One- and two-photon Jaynes–Cummings model: lowest level of a sector

A doublet (σz = ±1, σ₊ = σ₋† = |↑⟩⟨↓|) couples to an untruncated oscillator a. In units of a's quantum,
H = a†a + 0.1σz + 0.3(a²σ₊ + a†²σ₋) + 1.5(aσ₊ + a†σ₋).
Enclose the lowest energy E among the states that H connects to |1,↓⟩ (one quantum).

Bounds are rounded outwards (lower ones down, upper ones up). Gaps, misses and percentage errors come from the printed numbers.

a²σ₊ annihilates |1,↓⟩, and aσ₊ and a†²σ₋ alternately generate |1,↓⟩, |0,↑⟩, |2,↓⟩, |1,↑⟩, |3,↓⟩, …. In this chain d(n) = ⟨n|H|n⟩ and β(n) = ⟨n−1|H|n⟩², counting sites from 0.
|j+1,↓⟩: d(2j) = (j+1) − 0.1 = j + 0.9, β(2j) = 0.09j(j+1).
|j,↑⟩: d(2j+1) = j + 0.1, β(2j+1) = 2.25(j+1).
Thus d = 0.9, 0.1, 1.9, 1.1, 2.9, 2.1, 3.9, 3.1, … and β = 0, 2.25, 0.18, 4.5, 0.54, 6.75, 1.08, 9, ….

For any weight q > 0, a link can lower the energy by at most qψ(n)² + (β/q)ψ(n−1)², by a completed square. So H ≥ diag R, with R(n) = d(n) − q(n) − β(n+1)/q(n+1) and q(0) = 0. The weights q(2j) = 0.4(j+1) and q(2j+1) = 0.75(j+1) give, for n ≥ 1,
R(2j) = j + 0.9 − 0.4(j+1) − 3 = 0.6j − 2.5,
R(2j+1) = j + 0.1 − 0.75(j+1) − 0.225(j+1) = 0.025j − 0.875.
So R = −2.1, −0.875, −1.9, −0.85, −1.3, … and E ≥ R(0) = −2.1.

Now keep sites 0 to 9 exact. For the tail, q(2j) = 0.5(j+1) and q(2j+1) = 0.75(j+1) give, for n ≥ 1,
R(2j) = j + 0.9 − 0.5(j+1) − 3 = 0.5j − 2.6,
R(2j+1) = j + 0.1 − 0.75(j+1) − 0.18(j+1) = 0.07j − 0.83.
Beyond site 9, R(n) ≥ R(11) = −0.48 ≥ x = −1.194, so there the pivots of H − x, eliminated inwards by p(n) = d(n) − x − β(n+1)/p(n+1), are at least q(n). From q(10) = 3, rounding down:
p(9): 5.294 − 2.7/3 → 4.394
p(8): 6.094 − 11.25/4.394 → 3.533
p(7): 4.294 − 1.8/3.533 → 3.784
p(6): 5.094 − 9/3.784 → 2.715
p(5): 3.294 − 1.08/2.715 → 2.896
p(4): 4.094 − 6.75/2.896 → 1.763
p(3): 2.294 − 0.54/1.763 → 1.987
p(2): 3.094 − 4.5/1.987 → 0.829
p(1): 1.294 − 0.18/0.829 → 1.076
p(0): 2.094 − 2.25/1.076 → 0.002
All are positive, so E ≥ −1.194. The state ψ = (36, −50, 26, −27, 11, −10, 4, −3, 1, −1) has Σψ² = 5449 and Σdψ² = 1166.4 + 250 + 1284.4 + 801.9 + 350.9 + 210 + 62.4 + 27.9 + 4.9 + 4.1 = 4162.9, and the links subtract 2(1800√2.25 + 1300√0.18 + 702√4.5 + 297√0.54 + 110√6.75 + 40√1.08 + 12√9 + 3√1.8 + 1√11.25) ≥ 10659.3, so ⟨H⟩ ≤ (4162.9 − 10659.3)/5449 ≤ −1.192.

The coupling lowers the level by S = d(1) − E ≈ 1.29. Each row is a separate certificate, whose pivots keep more digits than the worked ones.
last site kept | lower (pivots) | upper (chain cut there) | gap/S | time
1 | −2.10 (tail) | −1.05 | 0.81 | 3 ms
3 | −1.60 (tail) | −1.16 | 0.34 | 4 ms
5 | −1.1960 | −1.1870 | 0.0070 | 4 ms
8 | −1.19291 | −1.19243 | 3.7e-4 | 4 ms
11 | −1.1927304 | −1.1927242 | 4.8e-6 | 4 ms
14 | −1.192727597 | −1.192727527 | 5.4e-8 | 4 ms
(tail): set by the least R further out.

The bound −2.1 misses by 70% of S, of which 89% is ⟨R⟩ − R(0) and 11% the dropped squares. Uncertified, ⟨a†a⟩ ≈ 0.742 and ⟨σz⟩ ≈ 0.234.

Second-order perturbation theory about site 1 gives 0.1 − 2.25/0.8 − 0.18/1.8 ≈ −2.813, which is too low by 126% of S.

With the couplings scaled by λ, new round weights, and the miss and S taken from each row's upper bound:
λ | bound from the least R | E | its miss/S
0.25 | −0.06125 | [−0.05400, −0.05399] | 4.7%
0.5 | −0.4375 | [−0.3725, −0.3724] | 14%
1.5 | −6.65 | [−2.67, −2.66] | 145%
2 | −14.50 | [−6.00, −5.99] | 140%